Second-order bounds on the π population of C7 in 3,4-dimethylenethiophene

3,4-Dimethylenethiophene, C₆H₆S, is the planar ring S–CH–C(CH₂)–C(CH₂)–CH, numbered 1 to 5 in that order, with C6 on C3 and C7 on C4. The ring atoms lie on a circle in the yz plane, with z pointing from its centre to S1 and numbers increasing from +z towards +y, and outside bonds are radial (120° angles within substituents). Its bonds, and their symmetric copies, are S1–C2 = 1.67, C2–C3 = 1.45, C3–C4 = 1.51, C3–C6 = 1.36 and C–H = 1.09 Å. Ĥ is the Coulomb Hamiltonian of 8 π electrons (50 more are frozen) in 7 orbitals: π₁² π₂² π₃² π₄² of Hartree–Fock (RHF) in cc-pVDZ, and the 3 virtual π combinations closest to the STO-3G space. Its rounded integrals define a finite-basis problem, not the continuum one. Energies are in Eh, with totals counted from E(RHF) = −628.102 Eh. The Fock levels are π₁ −0.535 (33% on S1), π₂ −0.398 (34% on S1), π₃ −0.378 (19% each on C2 and C5), π₄ −0.224 (26% each on C2 and C5), π₅ 0.105 (26% on S1), π₆ 0.278 (17% each on C3 and C4) and π₇ 0.411 (32% each on C3 and C4). Percentages are uncertified weights of orbitals on atoms and, below, of vectors in excitations i → a of the RHF determinant (only the largest are listed).

ψ is the lowest of 254 ¹A₁ states (in C₂v), and A is the π population of C7, the number of electrons in its atomic orbital, averaged over its C₂v images. Operators are projected on these states. Atomic orbitals are the valence STO-3G functions, projected on the active orbitals and Löwdin-orthogonalized. Enclose ⟨A⟩ in ψ with a width quadratic in the error of the trial states φ: the normalized Møller–Plesset wavefunctions through a given order. A sharp floor under the second level may be used. Bounds are rounded outwards. Widths are taken from the printed bounds; other table entries, intermediate steps and diagnostics use unrounded values.

As exceptions, shares of the width and ratios quoted in the text come from the printed numbers. The bound s on the sine of φ's angle to ψ is rounded up.

The one-electron matrix of A has the rounded eigenvalues 0 (×5), 0.5 (×2). Filling the unrounded ones from either end with 4 pairs gives A₋ = 0 ≤ A ≤ A₊ = 2. The second ¹A₁ level (36% π₄² → π₅²), rounded down, is β = 0.123. A verified Cholesky factorization of Ĥ − β plus a rank-one term proves that only ψ lies below it (this step needs the whole matrix, and is not timed below). Let E and a be the means in φ, r = (Ĥ − E)φ, σ = ‖r‖ and f = (A − a)φ. By Temple and Eckart, the sine of φ's angle to ψ is at most s = σ/√(σ² + (β − E)²).

For x ⊥ φ, subtracting [Ĥ, |x⟩⟨φ| − |φ⟩⟨x|] from A leaves ⟨A⟩ unchanged since ψ is an eigenstate (the hypervirial theorem). In φ, the mean becomes a′ = a − 2⟨r, x⟩ and the spread ρ = ‖f − Kx‖, where K is Ĥ − E projected off φ. Splitting ψ along and across φ then puts ⟨A⟩ between a′ ∓ 2sρ + s²(A∓ − a′ ∓ 2σ‖x‖), and solving Kx ≈ f removes the term linear in s.

Order 6 has E = −0.0876 and σ = 0.008001, so s = 0.008001/√(0.008001² + 0.2106²) ≈ 0.0380. It has a = 1.05313, ‖f‖ = 0.3653 and ⟨r, f⟩ = 0.000113. On f, K has mean 0.49919 and root mean square 0.50811, so the best multiple is x = (0.49919/0.50811²) f = 1.93 f, with ρ = 0.3653×√(1 − (0.49919/0.50811)²) ≈ 0.068. With x minimizing ρ among m vectors f, Kf, …:
m | ms | ρ | ‖x‖ | a′ | 2sρ | lower | upper
0 | – | 0.365 | 0 | 1.05313 | 0.0277 | 1.023 | 1.083
1 | 1 | 0.0682 | 0.706 | 1.05270 | 0.00518 | 1.045 | 1.060
2 | 5 | 0.0276 | 0.754 | 1.05239 | 0.00210 | 1.0487 | 1.0559
4 | 9 | 0.00863 | 0.773 | 1.05210 | 0.000656 | 1.0499 | 1.0542
8 | 14 | 0.00130 | 0.778 | 1.05190 | 9.85×10⁻⁵ | 1.0502 | 1.0534
16 | 19 | 6.74×10⁻⁶ | 0.779 | 1.05189 | 5.12×10⁻⁷ | 1.0503 | 1.0533

At m = 8 the bounds are 1.05190 − 9.85×10⁻⁵ − 0.00144×(1.052 + 0.012) and 1.05190 + 9.85×10⁻⁵ + 0.00144×(0.948 + 0.012). The two terms in ρ are then 6.2% of the width, against 92% at m = 0. The last x is 32% π₂ → π₅, 23% π₄ → π₇ and 14% π₂ → π₆, and its largest contributions to a′ − a are −0.00050 (π₂ → π₅), 0.00038 (π₄ → π₇) and −0.00012 (π₂ π₃ π₄ → π₅² π₆).

Diagonalization gives 1.05188, from which these errors are counted. Each row uses the first m within 15% of its best width (before clipping to A's range), and the last column divides its width by 0.0149, the distance from RHF's 1.0668 to the uncertified true 1.0519 (A₋ or A₊ marks a bound no better than that):
φ | dimension | σ | s | error of a | of the last a′ | width at m = 0 | m used | lower | upper | relative width
RHF | 1 | 0.235 | 0.887 | 0.015 | −0.0089 | 2.0 | 2 | A₋ | A₊ | 130
order 1 | 49 | 0.109 | 0.498 | 0.014 | −0.00062 | 1.5 | 4 | 0.72 | 1.36 | 43
order 2 | 218 | 0.0613 | 0.288 | 0.0094 | 4.7×10⁻⁶ | 0.62 | 4 | 0.94 | 1.15 | 14
order 3 | 254 | 0.0366 | 0.173 | 0.0061 | 3.1×10⁻⁵ | 0.33 | 4 | 1.015 | 1.088 | 4.9
order 4 | 254 | 0.0220 | 0.105 | 0.0038 | 1.8×10⁻⁵ | 0.19 | 8 | 1.039 | 1.063 | 1.6
order 6 | 254 | 0.00800 | 0.0380 | 0.0013 | 5.8×10⁻⁶ | 0.060 | 8 | 1.0502 | 1.0534 | 0.21
order 8 | 254 | 0.00287 | 0.0137 | 0.00028 | 1.2×10⁻⁶ | 0.021 | 16 | 1.05168 | 1.05206 | 0.026

From order 1 to order 8, s falls 36-fold, the plain width 71-fold and the corrected one 1700-fold. The RHF value, 1.066845, is first excluded by order 4, and order 8 proves that correlation in this space lowers ⟨A⟩ by 0.01478 to 0.01517. Of the uncertified shift, −0.0149, changes of occupation (chiefly π₃ −0.074, π₄ −0.183, π₅ +0.194, π₆ +0.081 and π₇ +0.047) supply −0.0047. The other −0.0102 is off-diagonal, A_pq times the density matrix, with its largest terms from π₂–π₅ (2×0.155×(−0.0410) ≈ −0.013), π₁–π₅ (2×0.0751×0.0371 ≈ 0.0056) and π₁–π₆ (2×0.0705×(−0.0208) ≈ −0.0029).